The order of the low levels of He₃⁴⁺ (line with spacings R and 5R/4, R = 1.25 bohr)

Two electrons move in the continuum around fixed nuclei: He(1), He(2) and He(3) lie on a line in that order, with spacings R and 5R/4, where R = 1.25. In atomic units Ĥ = h₁ + h₂ + 1/r₁₂, with h = −∇²/2 − 2/r_He(1) − 2/r_He(2) − 2/r_He(3). Energies omit the nuclear repulsion, 4/1.25 + 4/1.5625 + 4/2.8125 ≈ 7.182. The point group is C∞v, of whose rotations about the z axis only multiples of 45° are used to sort the states. Levels are numbered 1¹Σ⁺, 2¹Σ⁺, … in each sector. How much of their order can be proved?

Bounds are rounded outwards (lower ones down, upper ones up). Gaps come from the printed numbers.

The states of h below −1.33 are counted by the eigenvalues above 1 of its Birman–Schwinger kernel. Expanding that in 1518 Sturmians, with a bound on the rest, shows that eigenvalue number 16 is at most 0.956, so there are only 15: 7×σ + 3×π + δ. Gaussian orbitals |i⟩ approximate those, and 3×π + 4×σ + δ more allow for correlation. Bounds on their residuals prove h ≥ Σ eᵢ|i⟩⟨i| − 1.33(1 − P), where P projects on all 27. These are the main ones used below, with their radius about the centre of charge, their mean inverse distance from each kind of centre (which shows where they sit) and their e:

orbital | √⟨r²⟩ | ⟨1/r_He(1)⟩ | ⟨1/r_He(2)⟩ | ⟨1/r_He(3)⟩ | e
1σ | 0.967 | 1.12 | 1.80 | 0.63 | −5.032
2σ | 1.49 | 1.05 | 0.79 | 1.38 | −4.087
3σ | 1.52 | 1.18 | 1.18 | 1.13 | −3.466
1π | 1.61 | 0.62 | 0.80 | 0.53 | −2.550

Without repulsion a configuration has its bare energy, the sum of its e. A state with an electron outside P is only known to lie above −5.032 − 1.33 = −6.362, a ceiling on every bound from these orbitals. Bazley's projection restores part of the repulsion: by Cauchy–Schwarz, 1/r₁₂ is at least the operator that is (Q r₁₂ Q)⁻¹ on a set Q of configurations and 0 elsewhere, so that replacement lowers every level. Here Q holds all 729 products, and the true Ĥ in the same space gives upper bounds (16 s). Each gap is relative to the level's distance below the one-electron ion at −5.031.

level | leading configuration (uncertified) | its bare energy | lower | upper | gap
1¹Σ⁺ | (1σ)² 92% | −5.032 − 5.032 = −10.064 | −9.082 | −9.031 | 1.3%
1³Σ⁺ | 1σ 2σ 98% | −5.032 − 4.087 = −9.119 | −8.558 | −8.550 | 0.23%
2¹Σ⁺ | 1σ 2σ 88% | −5.032 − 4.087 = −9.119 | −8.329 | −8.297 | 0.98%
2³Σ⁺ | 1σ 3σ 98% | −5.032 − 3.466 = −8.498 | −7.855 | −7.839 | 0.57%
3¹Σ⁺ | 1σ 3σ 44% | −5.032 − 3.466 = −8.498 | −7.673 | −7.619 | 2.1%
4¹Σ⁺ | (2σ)² 48% | −4.087 − 4.087 = −8.174 | −7.292 | −7.208 | 3.9%
3³Σ⁺ | 2σ 3σ 98% | −4.087 − 3.466 = −7.553 | −7.066 | −7.055 | 0.54%
1³Π | 1σ 1π 97% | −5.032 − 2.550 = −7.582 | −6.979 | −6.967 | 0.62%
1¹Π | 1σ 1π 93% | −5.032 − 2.550 = −7.582 | −6.893 | −6.868 | 1.4%

The same calculation puts every other level at −6.595 or above, so exactly 4·1 + 1·2 + 3·3 + 1·6 = 21 states lie lower, counting each level's spin and spatial degeneracy. The proved order is 1¹Σ⁺ < 1³Σ⁺ < 2¹Σ⁺ < 2³Σ⁺ < 3¹Σ⁺ < 4¹Σ⁺ < 3³Σ⁺ < 1³Π < 1¹Π. Repulsion puts 3³Σ⁺ below 1¹Π, although 2σ 3σ starts 0.029 above 1σ 1π.

Separate Temple–Lehmann bounds with correlated Gaussians narrow 1¹Σ⁺ to [−9.036853, −9.036709], 1³Σ⁺ to [−8.551807, −8.551673] and 1³Π to [−6.97137, −6.96939].

Where one configuration makes up at least half of both a triplet and a singlet of the same symmetry, the best of these enclosures test Hund's rule. The means are those of the pure configuration in each spin:

configuration | levels | ⟨r₁₂⟩ | ⟨1/r₁₂⟩ | singlet − triplet | lower level
1σ 2σ | 1³Σ⁺, 2¹Σ⁺ | 1.94, 1.42 | 0.595, 0.943 | [0.222673, 0.254807] | triplet
1σ 1π | 1³Π, 1¹Π | 1.81, 1.62 | 0.647, 0.800 | [0.07639, 0.10337] | triplet